Quantum bond vibrations in a C₁₆H₁₂ skeleton with one six-membered ring and two seven-membered rings

In a Su–Schrieffer–Heeger model without Coulomb terms, 16 π electrons in all, each of spin ½, move on 16 carbon atoms, bonded along 1–2–3–4–5–6–7–1, 4–12–13–14–15–16–11–12, 5–8–9–10–11. The one-electron matrix h has −t on each of the 18 bonds, and each t is the coordinate of its own untruncated oscillator, with the potential (t − 1)²/κ and the quantum ω. In units of an unstrained bond's hopping, κ = 0.4 and ω = 0.1. Enclose the ground energy E, counted from the free oscillators' zero-point energy.

Bounds are rounded outwards (lower ones down, upper ones up), and both terms of a bond's energy are rounded so as to lower it. The tables' gaps come from the printed numbers.

At t = 1, det(x + h) = (x − 1)(x + 1)(x¹⁴ − 17x¹² + 112x¹⁰ − 363x⁸ − 4x⁷ + 603x⁶ + 28x⁵ − 478x⁴ − 58x³ + 138x² + 34x − 1). The occupied Hückel levels are −2.409, −1.990, −1.649, −1.435, −1.338, −1.000, −0.879, −0.027, which before rounding give −21.453. A Lewis structure that doubles 1–2, 3–4, 5–8, 6–7, 9–10, 11–16, 12–13, 14–15, at t = 1.4, gives E ≤ −8·2.4 = −19.2.

At any geometry the electrons' energy is at least −tr|X|, with X = h − μ, and tr|X| ≤ tr(A + XA⁻¹X)/2 for every matrix A > 0. That is quadratic in the t's, so H lies above a set of softened harmonic oscillators. For μ = 0 and a diagonal A, each atom adds −A/2. A bond gains −ct², with c the mean of 1/A on its two atoms, and its ground energy is −c/(1 − κc) + (ω/2)(√(1 − κc) − 1).
A = 1.9, as in McClelland's bound, gives E ≥ −16·0.95 − 18(0.6667 + 0.0056) = −27.3014. Better, take A = 1.8 on the twelve atoms with two bonds and 2.2 on the four atoms with three bonds:
nine bonds of type 2–2: c = 5/9, 1 − κc = 7/9, energy −0.7143 − 0.006
six bonds of type 2–3: c = 50/99, 1 − κc = 79/99, energy −0.633 − 0.0054
three bonds of type 3–3: c = 5/11, 1 − κc = 9/11, energy −0.5556 − 0.0048
So E ≥ −(12·1.8 + 4·2.2)/2 − 9·0.7203 − 6·0.6384 − 3·0.5604 = −27.1943.

From above, relaxing the bonds to t = 1 + κp, with p the bond order, moves the levels to −2.94, −2.48, −2.07, −1.78, −1.66, −1.25, −1.12, −0.08, at an elastic cost of 2.650. From the unrounded levels, that determinant gives E ≤ −24.079, and mixing in states with one phonon and one electron–hole pair gives E ≤ −24.122 (20 ms). The unrounded levels' HOMO–LUMO gap goes from 0.365 to 0.552. The tables give upper minus lower bound relative to the upper bound's gain over Hückel, here 2.669. The choice A = |X|, with μ at the Fermi level, makes the inequality exact at one geometry. At the relaxed one its diagonal is 1.58, 1.60, 1.55, 1.83, 1.89, 1.54, 1.61, 1.52, 1.64, 1.52, 1.94, 1.90, 1.63, 1.66, 1.67, 1.62. The first two rows are worked above, and each later bound is a separate certificate with a full matrix A.
A | E ≥ | gap
a number | −27.3014 | 119%
by number of bonds | −27.1943 | 115%
|X| with every t ≈ 1.24 | −24.379 | 9.6%
|X| at the relaxed geometry | −24.293 | 6.4%
optimized (30 ms) | −24.283 | 6.0%

At the relaxed geometry the comparison potential touches the true one and is convex, so for classical nuclei that geometry is the global minimum (to 10⁻⁶ in energy). The optimized A leaves frequencies of 0.62 to 0.90 times ω. Against the determinant it loses 0.204, 4.0% of that in the potential's minimum and 96.0% in zero-point energy, while the phonon admixture gains 0.043. Uncertified:
bonds | Hückel p | relaxed t | mean t in the lower bound
1–2 | 0.69 | 1.30 | 1.28
1–7 | 0.57 | 1.20 | 1.21
2–3, 8–9 | 0.60 | 1.22 | 1.23
3–4 | 0.64 | 1.28 | 1.26
4–5 | 0.49 | 1.19 | 1.18
4–12 | 0.41 | 1.15 | 1.16
5–6 | 0.49 | 1.18 | 1.19
5–8 | 0.60 | 1.26 | 1.25
6–7 | 0.73 | 1.31 | 1.30
9–10 | 0.71 | 1.31 | 1.29
10–11 | 0.48 | 1.17 | 1.18
11–12 | 0.53 | 1.22 | 1.21
11–16 | 0.59 | 1.25 | 1.24
12–13 | 0.63 | 1.26 | 1.25
13–14 | 0.66 | 1.26 | 1.27
14–15 | 0.64 | 1.26 | 1.26
15–16 | 0.68 | 1.27 | 1.27

one change | range of relaxed t | E ≥, relaxed A | E ≥, optimized A | E ≤ | gap
ω = 0.03 | as above | −24.144 | −24.143 | −24.093 | 1.9%
ω = 0.3 | as above | −24.720 | −24.650 | −24.193 | 17%
ω = 0.5 | as above | −25.146 | −24.984 | −24.252 | 26%
ω = 1 | as above | −26.213 | −25.737 | −24.365 | 47%
κ = 0.1 | 1.04 to 1.07 | −22.167 | −22.165 | −22.119 | 6.9%
κ = 0.2 | 1.08 to 1.15 | −22.877 | −22.873 | −22.785 | 6.6%
κ = 0.3 | 1.11 to 1.23 | −23.586 | −23.579 | −23.453 | 6.3%
κ = 1.2 | 1.36 to 2.05 | unstable | −29.936 | −29.595 | 4.2%
κ = 1.5 | 1.43 to 2.34 | unstable | −32.087 | −31.706 | 3.7%